OHe⁹⁺ at a bond length of 0.1: a two-sided bound from Temple's inequality, and the terms that raise the lower bound

An electron moves around two fixed nuclei on the z axis: A, of charge 8, at z = −0.05, and B, of charge 2, at z = 0.05. Its distances are a from A and b from B. E is the ground-state energy. In atomic units, without the constant Coulomb energy between A and B,
  H = −∇²/2 + V, with V = −8/a − 2/b.
The task is to bound E from both sides, without a basis set. Proved bounds are rounded outwards at each step, starting from unrounded values. The window and the final percentages come from the printed energies, and a number after “at most” is rounded up.

Use the prolate spheroidal coordinates λ = 10(a + b) and μ = 10(a − b), and let p = λ² − μ², so that λ ≥ 1, −1 ≤ μ ≤ 1 and V = 120μ/p − 200λ/p. The lowest state is unique and has no nodes, so it is a function of λ and μ. With Δ = ∇²,
  |∇λ|² = 400(λ² − 1)/p, |∇μ|² = 400(1 − μ²)/p, ∇λ·∇μ = 0, Δλ = 800λ/p, Δμ = −800μ/p.

Let E₁ be the next level among states of this form, or the start of their continuum if there is none. On these states (H − E)(H − E₁) ≥ 0, as no level lies between. For a trial state with mean ⟨H⟩ < E₁ and variance σ² = ⟨H²⟩ − ⟨H⟩², that gives
  ⟨H⟩ − σ²/(E₁ − ⟨H⟩) ≤ E ≤ ⟨H⟩ (Temple's inequality).
E₁ may be replaced by a proved lower bound that is still above ⟨H⟩, but not by a variational estimate, which is too high. So first bound E₁ from below.

Give the nuclei shares κ₁ and κ₂ of the kinetic energy, with κ₁ + κ₂ = 1. The two parts are hydrogen-like, with levels −32/(κ₁n²) and −2/(κ₂n²) for n ≥ 1. At the best split, these add up to −(8/n₁ + 2/n₂)²/2. By Weyl's inequality, n₁ = n₂ = 1 bounds the lowest level, and n₁ = 2, n₂ = 1 the second. This proves E₁ ≥ −18.

That argument ignores how much the two nuclei's lowest orbitals overlap. The Birman–Schwinger principle uses it. Let T = (k² − ∇²)/2. The eigenvalues of T⁻¹(1/a) are 1/(kn) for n ≥ 1, and the largest belongs to the Sturmian exp(−ka). So in the inner product ⟨f|T|g⟩,
  kT⁻¹(8/a + 2/b) ≤ 5 + (8Π₁ + 2Π₂)/2,
where Π₁ and Π₂ project on the two nuclei's Sturmians. Their overlap is O = (1 + w) exp(−w), with w = 0.1k, so the second largest eigenvalue of 8Π₁ + 2Π₂ is Λ = 5 − √(9 + 16O²). At most one level lies below −k²/2 if 5 + Λ/2 ≤ k. Iterate, working from unrounded values and rounding k up:
  k | O | Λ | 5 + Λ/2
  6 | 0.8781 | 0.3808 | 5.1904
  5.2 | 0.9037 | 0.3026 | 5.1513
  5.16 | 0.9049 | 0.2988 | 5.1494
  5.15 | 0.9052 | 0.2978 | 5.1489
The condition holds at k = 5.15, which proves E₁ ≥ −13.3.

The better of these is E₁ ≥ −13.3. Now take ψ = P exp(−S). For any function g,
  H(g exp(−S)) = (Wg + ∇S·∇g − Δg/2) exp(−S), with W = V + ΔS/2 − |∇S|²/2.
The variance is the mean square of Hψ/ψ − ⟨H⟩, the deviation of the local energy. Each round shows how much of it lies in a few regions, but chooses its term by scanning a fixed list of 18 terms for P and 3 for S. A constant in a denominator is tried at two values, and the better is used. Terms are ranked by the lower bound that they give. The best term, one of the next four, the one with the lowest ⟨H⟩ and a few drawn at random are shortlisted and optimized more thoroughly, and the best of them is kept. A large variational calculation, which is no part of the proof, is done first to set the regions and the constants, to measure gains and to judge when to stop.
The tables below are only computed. Those of the shortlists use unrounded values, and leave out near-ties with the best. For each state that is kept, P is optimized again after S is rounded, and ⟨H⟩ and σ² are enclosed by quadrature with rigorous error bounds.

Start with S = 0.467λ + 0.316μ and P = 1. The local energy is
  W = −43.6178(λ² − 1)/p − 19.9712(1 − μ²)/p − 13.2λ/p − 6.4μ/p,
so its mean and variance follow from those of its terms, which are shown rounded:
  term | mean | covariances with the terms so far
  (λ² − 1)/p | 0.87222 | 0.02770
  (1 − μ²)/p | 0.12778 | −0.02770, 0.02770
  λ/p | 0.40733 | −0.03440, 0.03440, 0.08519
  μ/p | −0.04038 | 0.00401, −0.00401, −0.02545, 0.05276
Then ⟨H⟩ ≈ −45.7146 and σ² ≤ 7.94. Temple's correction is at most 7.94/32.4 ≤ 0.246, which proves −45.961 ≤ E ≤ −45.714.

Round 1. Of five regions, which may overlap, those with the most variance are:
  region | probability | share of σ² | mean deviation there
  a < 0.06 | 9% | 39% | 1.3
  b < 0.05 | 3% | 43% | −4
  μ > 0.7 | 8% | 44% | −3.5
With S = αλ + βμ, some shortlisted terms for P have these values of ∇S·∇g − Δg/2:
  g = μ⁴: (800(5μ⁴ − 3μ²) + 1600β(μ³ − μ⁵))/p
  g = μ⁶: (1200(7μ⁶ − 5μ⁴) + 2400β(μ⁵ − μ⁷))/p
  g = λμ⁴: (1200λ(3μ⁴ − 2μ²) + 1600βλ(μ³ − μ⁵) + 400αμ⁴(λ² − 1))/p
  g = λμ²: (400λ(2μ² − 1) + 800βλ(μ − μ³) + 400αμ²(λ² − 1))/p
  g = μ²: (400(3μ² − 1) + 800β(μ − μ³))/p
With all the parameters optimized again for each shortlisted term:
  term | its coefficient | ⟨H⟩ | σ² | lower bound
  μ⁴ in P | 0.011 | −45.71667 | 3.48 | −45.8240
  μ⁶ in P | 0.0067 | −45.71643 | 5.02 | −45.871
  λμ⁴ in P | 0.0082 | −45.71818 | 4.39 | −45.854
  λμ² in P | 0.016 | −45.71035 | 2.57 | −45.7897
  μ² in P | 0.021 | −45.71527 | 0.850 | −45.7415
Keep μ² in P, although λμ⁴ in P gives a lower ⟨H⟩. Rounded, S = 0.46λ + 0.304μ and P = 1 + 0.021μ².
Then ⟨H⟩ ≈ −45.71569 and σ² ≤ 0.840. Temple's correction is at most 0.840/32.4 ≤ 0.0260, which proves −45.7417 ≤ E ≤ −45.7156.

Round 2. Of five regions, which may overlap, those with the most variance are:
  region | probability | share of σ² | mean deviation there
  a < 0.06 | 9% | 20% | −0.7
  λ > 6.11 | 9% | 26% | 1.5
  μ > 0.7 | 8% | 13% | −0.2
With S = αλ + βμ, some shortlisted terms for P have these values of ∇S·∇g − Δg/2:
  g = 1/(2 + λ): (400α(1 − λ²)/(2 + λ)² + 400λ/(2 + λ)² + 400(1 − λ²)/(2 + λ)³)/p
  g = 1/(10 + λ − μ): (400(λ + μ)/(10 + λ − μ)² + 400α(1 − λ²)/(10 + λ − μ)² + 400β(1 − μ²)/(10 + λ − μ)² + 400(μ² − λ²)/(10 + λ − μ)³)/p
  g = μ: (400β(1 − μ²) + 400μ)/p
  g = λ²μ²: (400(μ² − λ²) + 800α(λ³μ² − λμ²) + 800β(λ²μ − λ²μ³))/p
With all the parameters optimized again for each shortlisted term:
  term | its coefficient | ⟨H⟩ | σ² | lower bound
  1/(2 + λ) in P | −0.16 | −45.727116 | 0.0886 | −45.72985
  1/(10 + λ − μ) in P | −2.4 | −45.724352 | 0.312 | −45.73398
  μ in P | −0.099 | −45.715315 | 0.768 | −45.7390
  μ⁴ in S | 0.00076 | −45.715390 | 0.839 | −45.7413
  λ²μ² in P | −0.00041 | −45.716778 | 0.786 | −45.7410
Keep 1/(2 + λ) in P. Rounded, S = 0.473λ + 0.304μ and P = 1 + 0.021μ² − 0.16/(2 + λ).
Then ⟨H⟩ ≈ −45.727127 and σ² ≤ 0.0895. Temple's correction is at most 0.0895/32.4 ≤ 0.00277, which proves −45.72990 ≤ E ≤ −45.72712.

Round 3. Of five regions, which may overlap, those with the most variance are:
  region | probability | share of σ² | mean deviation there
  a < 0.06 | 9% | 35% | −0.31
  b < 0.05 | 3% | 40% | 0.3
  μ > 0.7 | 8% | 27% | −0.12
With S = αλ + βμ, some shortlisted terms for P have these values of ∇S·∇g − Δg/2:
  g = 1/(5 + λ): (400α(1 − λ²)/(5 + λ)² + 400λ/(5 + λ)² + 400(1 − λ²)/(5 + λ)³)/p
  g = 1/(2 + λ − μ): (400(λ + μ)/(2 + λ − μ)² + 400α(1 − λ²)/(2 + λ − μ)² + 400β(1 − μ²)/(2 + λ − μ)² + 400(μ² − λ²)/(2 + λ − μ)³)/p
  g = μ³: (1200(2μ³ − μ) + 1200β(μ² − μ⁴))/p
  g = μ/λ: (400μ/λ³ + 400αμ/λ² + 400β/λ + 400μ/λ − 400αμ − 400βμ²/λ)/p
With all the parameters optimized again for each shortlisted term:
  term | its coefficient | ⟨H⟩ | σ² | lower bound
  1/(5 + λ) in P | −0.22 | −45.7271939 | 0.0851 | −45.72982
  1/(2 + λ − μ) in P | 0.024 | −45.7271362 | 0.0730 | −45.72939
  μ³ in P | 0.0021 | −45.7272149 | 0.00616 | −45.727405
  μ/λ in P | 0.0011 | −45.7271450 | 0.0848 | −45.72976
Keep μ³ in P. Rounded, S = 0.4727λ + 0.3067μ and P = 1 + 0.0216μ² − 0.154/(2 + λ) + 0.0021μ³.
Then ⟨H⟩ ≈ −45.7272093 and σ² ≤ 0.00642. Temple's correction is at most 0.00642/32.4 ≤ 1.99×10⁻⁴, which proves −45.727409 ≤ E ≤ −45.727209.
The last table's best bound is within the search's tolerance of the large calculation's E, so stop here.

The window is 2.0×10⁻⁴ wide, at most 4.4×10⁻⁶ of the binding energy below the continuum at 0. The large variational calculation gives E ≈ −45.727317 and E₁ ≤ −12.4 (computed). So 46% of the window lies below E, and a better bound on E₁ could cut Temple's correction by at most 3%.